Tm⁵⁺ with a weaker or stronger exclusion principle

The thulium ion Tm⁵⁺ has 64 electrons and a fixed nucleus, with H = Σᵢ(−½∇ᵢ² − 69/rᵢ) + W (continuum, nonrelativistic, atomic units), where W sums 1/rᵢⱼ over 2016 pairs. Suppose that the electrons were fermions with g spin states: g = 2 is the real case, and g = 64 has the same lowest energy as bosons. Bound the lowest energy E(g) for g = 1, 2, 4, 8, 12 and 64.

Bounds on energies and on their ratios are rounded outwards (lower ones down, upper ones up). Gaps and percentages come from the printed numbers.

Without W, shell n holds gn² particles at −2380.5/n²:

g | shell populations | Σ 1/(2n²) | E(g) ≥
1 | 1, 4, 9, 16, 25, 9 | 21/8 | −12498
2 | 2, 8, 18, 32, 4 | 102/25 | −19425
4 | 4, 16, 36, 8 | 25/4 | −29757
8 | 8, 32, 24 | 28/3 | −44436
12 | 12, 48, 4 | 110/9 | −58190
64 | 64 | 32 | −152352

Smearing the 64 electrons to Gaussians of width s lowers their repulsion, and their difference from a screening charge (charges q shaped like exp(−r²/a²)) has a positive Coulomb energy. Dropping that square gives Onsager's inequality W ≥ Σᵢu(rᵢ) − D, with u(r) = maxₛ[Σq erf(r/√(a² + s²))/r − 1/(√(2π)s)] and D = ΣΣqq′/√(π(a² + a′²)). That leaves independent electrons, whose lowest levels we add up. This holds for every g, with g(2l + 1) places in each level of −½∇² − 69/r + u.

For g = 1, (q, a) = (3.2, 0.045), (11.9, 0.16), (22.1, 0.44), (26.2, 1.1) gives D ≤ 3162.34 and, per electron, the lower bounds 1s −2165.32, 2s −411.97, 2p³ −405.02, 3s −120.06, 3p³ −115.99, 3d⁵ −107.99, 4s −38.10, 4p³ −35.88, 4d⁵ −31.57, 4f⁷ −25.34, 5s −11.68, 5p³ −10.58, 5d⁵ −8.47, 5f⁷ −5.55, 6s −3.74, 6p³ −3.29, 6d⁵ −2.51, 5g⁹ −2.11, so E(1) ≥ −5451.07 − 3162.34 ≥ −8614. Hartree–Fock for 1s 2s 2p³ 3s 3p³ 3d⁵ 4s 4p³ 4d⁵ 4f⁷ 5s 5p³ 5d⁵ 5f⁷ 5g⁹ 6s 6p³ 6d⁵ gives E(1) ≤ −8491.

For g = 2, (q, a) = (2.9, 0.027), (10.2, 0.091), (20, 0.24), (29.9, 0.64) gives D ≤ 4994.29 (the unrounded sum of self-energies near 124, 456, 665, 557 and cross terms near 352, 271, 153, 897, 532, 987) and, per electron, the lower bounds 1s² −2048.36, 2s² −337.05, 2p⁶ −323.47, 3s² −78.38, 3p⁶ −71.94, 3d¹⁰ −59.61, 4s² −17.93, 4p⁶ −15.25, 4d¹⁰ −10.30, 5s² −4.67, 4f¹⁴ −3.90, 5p² −3.89, so E(2) ≥ −8198.22 − 4994.29 ≥ −13193. Hartree–Fock for [Xe] 4f¹⁰ gives E(2) ≤ −12934.

For g = 4, (q, a) = (3.2, 0.018), (13, 0.066), (33.1, 0.22), (14.3, 0.61) gives D ≤ 7960.65 and, per electron, the lower bounds 1s⁴ −1882.01, 2s⁴ −246.64, 2p¹² −223.58, 3s⁴ −37.96, 3p¹² −29.79, 3d²⁰ −14.97, 4s⁴ −7.08, 4p⁴ −5.19, so E(4) ≥ −12055.36 − 7960.65 ≥ −20017. Hartree–Fock for 1s⁴ 2s⁴ 2p¹² 3s⁴ 3p¹² 3d²⁰ 4s⁴ 4p⁴ gives E(4) ≤ −19524.

For g = 8, (q, a) = (4.2, 0.014), (5.6, 0.035), (27.3, 0.088), (26.4, 0.34) gives D ≤ 12205.49 and, per electron, the lower bounds 1s⁸ −1652.23, 2s⁸ −157.59, 2p²⁴ −122.38, 3s⁸ −19.04, 3p¹⁶ −11.64, so E(8) ≥ −17754.24 − 12205.49 ≥ −29960. Hartree–Fock for 1s⁸ 2s⁸ 2p²⁴ 3s⁸ 3p¹⁶ gives E(8) ≤ −29101.

For g = 12, (q, a) = (4.5, 0.012), (7.9, 0.028), (37.7, 0.097), (13.1, 0.25) gives D ≤ 17093.94 and, per electron, the lower bounds 1s¹² −1470.27, 2s¹² −85.77, 2p³⁶ −47.19, 3s⁴ −9.09, so E(12) ≥ −20407.68 − 17093.94 ≥ −37502. Hartree–Fock for 1s¹² 2s¹² 2p³⁶ 3s⁴ gives E(12) ≤ −36279.

For g = 64, (q, a) = (3.2, 0.0077), (18.5, 0.016), (29.9, 0.03), (12.3, 0.057) gives D ≤ 59168.93 (the unrounded sum of self-energies near 531, 8534, 11889, 1059 and cross terms near 3762, 3486, 772, 18358, 4337, 6443) and, per electron, the lower bounds 1s⁶⁴ −388.75, so E(64) ≥ −24880.00 − 59168.93 ≥ −84049. Hartree–Fock for 1s⁶⁴ gives E(64) ≤ −79717. By hand, 64 copies of exp(−ζr) with ζ = 69 − 5 × 63/16 = 49.3125 give −64ζ²/2 ≤ −77815.

Each gap, split by evaluating the steps in the determinant, against its exchange and self-interaction energy X (uncertified):

g | gap | gap/upper bound's size | smearing loss | dropped square | the rest | X | gap/X
1 | 123 | 1.4% | 45 | 76 | 2 | 213 | 0.58
2 | 259 | 2.0% | 111 | 145 | 3 | 267 | 0.97
4 | 493 | 2.5% | 219 | 268 | 6 | 342 | 1.4
8 | 859 | 3.0% | 374 | 478 | 7 | 429 | 2.0
12 | 1223 | 3.4% | 518 | 695 | 10 | 505 | 2.4
64 | 4332 | 5.4% | 1663 | 2627 | 42 | 920 | 4.7

Thomas–Fermi theory would make E proportional to g^(2/3), which ratios of the bounds can test.

g | (g/2)^(2/3) | E(g)/E(2), certified | that scaling is
1 | 0.630 | 0.643 to 0.666 | too small
4 | 1.587 | 1.479 to 1.548 | too large
8 | 2.520 | 2.205 to 2.317 | too large
12 | 3.302 | 2.749 to 2.900 | too large
64 | 10.079 | 6.042 to 6.499 | too large

So the exclusion principle costs Tm⁵⁺ between 66524 and 71115 hartree.